An off-centre donor in a parabolic dot and a magnetic field

The confinement has ω_x = 2, ω_y = 2 and ω_z = 4, and B = 1 lies along z. In effective atomic units and without spin, H = ½(p + A)² + 2(x − 2)² + 2y² + 8z² − 1/r, with A = (−½y, ½x, 0). Enclose E, the lowest level with even parity under z → −z, in the 3D continuum.

Bounds, including intermediate ones, are rounded outwards (lower ones down, upper ones up), and each ε up to which W ≥ 0 is proved is rounded down. Gaps and percentages come from the printed numbers.

Expanded, H = H₀ − 1/r with H₀ = ½p² + 2.125ρ² + 8z² − 8x + ½L_z + 8, where ρ² = x² + y². Its normal modes have Ω⁴ − 9Ω² + 16 = 0, or Ω = 1.562 and 2.562; Ω = 4 along z. So its spectrum in the sector starts at E₀ ≈ 4.062.

By the diamagnetic inequality, 0.21(p + A)² − 1/r ≥ −0.5/0.42. The rest of H is at least 3.0736, so E ≥ 1.8831. Giving 0.18p² to the attraction puts its level n = 1 at −0.5/0.36. Then H₀ − 0.18p² has Ω⁴ − 5.94Ω² + 6.1009 = 0, or Ω = 1.1492 and 2.1492; Ω = 3.2 along z; and a classical minimum of −72/247, so it's at least 2.9577. Together, E ≥ 1.5688. From above, the trial function e^(−λr) with nℓ, m = 1s, 0 has ⟨H⟩ = 0.5λ² − λ + 8 + 12.25/λ², and λ = 2.5 gives E ≤ 10.585.

To prove E ≥ ε, show that H − ε has no negative eigenvalue. For a share t of the kinetic energy, write H − ε = [t(p² + λ²)/2 − 1/r] + W. The bracket is diagonal in the Sturmians, which are Coulomb functions with the common exponent λ and ⟨1/r⟩ = 1. Its entries are tλn − 1, with n = radial nodes + ℓ + 1, so only the first few are negative. If W ≥ 0, then W ≥ WP(PWP)⁻¹PW for any projector P (Aronszajn), and with P on a few Sturmians that leaves a finite matrix. For one function φ, with w = ⟨s, Wφ⟩ on each Sturmian s, the determinant changes sign, so that one negative eigenvalue is lifted, if ⟨φ, Wφ⟩ + Σw²/(tλn − 1) < 0. Sturmians left out of a table have w = 0.

Take t = 0.16, λ = 3.5 and ε = 2.64. Then H₀ − 0.08p² has Ω⁴ − 7.64Ω² + 11.0224 = 0, or Ω = 1.3894 and 2.3894; Ω = 3.6661 along z; and a classical minimum of −8/83, so it's at least 3.6260. That is at least ε + tλ²/2 = 3.62, so W ≥ 0. For the single Sturmian φ with nℓ, m = 1s, 0, which L_z annihilates,
  Wφ = [2.94/r − 0.765 + 2.125ρ² + 8z² − 8x]φ.
The table has each operator's element between s and φ at λ = 1. By scaling, w is their sum with the weights −0.765/3.5 ≈ −0.21857, 2.125/3.5³ ≈ 0.049563, 8/3.5³ ≈ 0.18659 and −8/3.5² ≈ −0.65306, plus 2.94 for s = φ.
s (nℓ, m) | overlap | ρ² | z² | x | w | tλn − 1 | w²/(tλn − 1)
1s, 0 | 1 | 2 | 1 | 0 | 3.007 | −0.44 | −20.55
2s, 0 | −√2/2 | −3√2 | −3√2/2 | 0 | −0.4515 | 0.12 | 1.699
2p, 1 | 0 | 0 | 0 | −1 | 0.6531 | 0.12 | 3.554
2p, −1 | 0 | 0 | 0 | 1 | −0.6531 | 0.12 | 3.554
3s, 0 | 0 | 2√3 | √3 | 0 | 0.4949 | 0.68 | 0.3602
3p, 1 | 0 | 0 | 0 | 1/2 | −0.3265 | 0.68 | 0.1568
3p, −1 | 0 | 0 | 0 | −1/2 | 0.3265 | 0.68 | 0.1568
3d, 0 | 0 | −√6 | √6 | 0 | 0.3356 | 0.68 | 0.1656
4s, 0 | 0 | −1 | −1/2 | 0 | −0.1429 | 1.24 | 0.016
4d, 0 | 0 | 1 | −1 | 0 | −0.1370 | 1.24 | 0.015
The last column and ⟨φ, Wφ⟩ = 3.007 add up to −7.9 < 0. That lifts the bracket's only negative entry, so E ≥ 2.64.

Now P takes all Sturmians with n ≤ N. The upper bound is Rayleigh–Ritz's in the same shells, with its own λ, and both are checked in interval arithmetic.
N | functions | λ | t | lower | upper | gap/binding | seconds, given λ
1 | 1 | 3.5 | 0.16 | 2.64 | 10.6 | 15 | 0.03
2 | 4 | 3.5 | 0.11 | 3.09 | 8.3 | 10 | 0.04
3 | 10 | 3.5 | 0.086 | 3.30 | 6.7 | 6.6 | 0.04
5 | 35 | 4 | 0.057 | 3.45 | 4.8 | 2.6 | 0.05
7 | 84 | 4 | 0.052 | 3.510 | 4.00 | 0.95 | 0.1
10 | 220 | 5 | 0.035 | 3.534 | 3.618 | 0.16 | 0.4
14 | 560 | 6 | 0.02523 | 3.5425 | 3.5464 | 0.0076 | 8
With E₀ ≈ 4.06155, the binding energy obeys 0.5151 ≤ E₀ − E ≤ 0.5191, and relative gaps use its lower end. The earlier lower bounds fall short of the best upper one by 323% (diamagnetic inequality), 384% (shared kinetic energy) and 176% (one-function projection).

Keeping only the lowest angular momenta, at N = 10 and the same λ, with t searched afresh:
max ℓ | its weight in ψ at N = 14 (uncertified) | lower | upper
0 | 0.0692 | 2.5 | 10.3
1 | 0.1752 | 3.01 | 8.0
2 | 0.2162 | 3.26 | 6.4
3 | 0.1978 | 3.39 | 5.4
4 | 0.1476 | 3.45 | 4.7

At N = 10 and λ = 5, a small t leaves more Sturmians with tλn < 1, and a large t makes W ≥ 0 fail sooner:
t | 1/(tλ) | W ≥ 0 is proved up to ε = | lower
0.004 | 50.0 | 4.0014 | none found
0.009 | 22.2 | 3.9261 | none found
0.02 | 10.0 | 3.7605 | 1.6
0.035 | 5.71 | 3.5341 | 3.534
0.07 | 2.86 | 3.0040 | 3.003

The best Ritz function's moments (uncertified), with the first trial's in brackets, are ⟨1/r⟩ ≈ 0.531 (2.50), ⟨x²⟩ ≈ 3.95 (0.160), ⟨y²⟩ ≈ 0.239 (0.160), ⟨z²⟩ ≈ 0.125 (0.160), ⟨x⟩ ≈ 1.92 (0) and ⟨L_z⟩ ≈ −1.85 (0).

Varying the offset, which leaves E₀ the same:
offset | binding at least | at most
0.2 | 1.94471 | 1.94472
1.2 | 0.96385 | 0.96408
2 | 0.5151 | 0.5191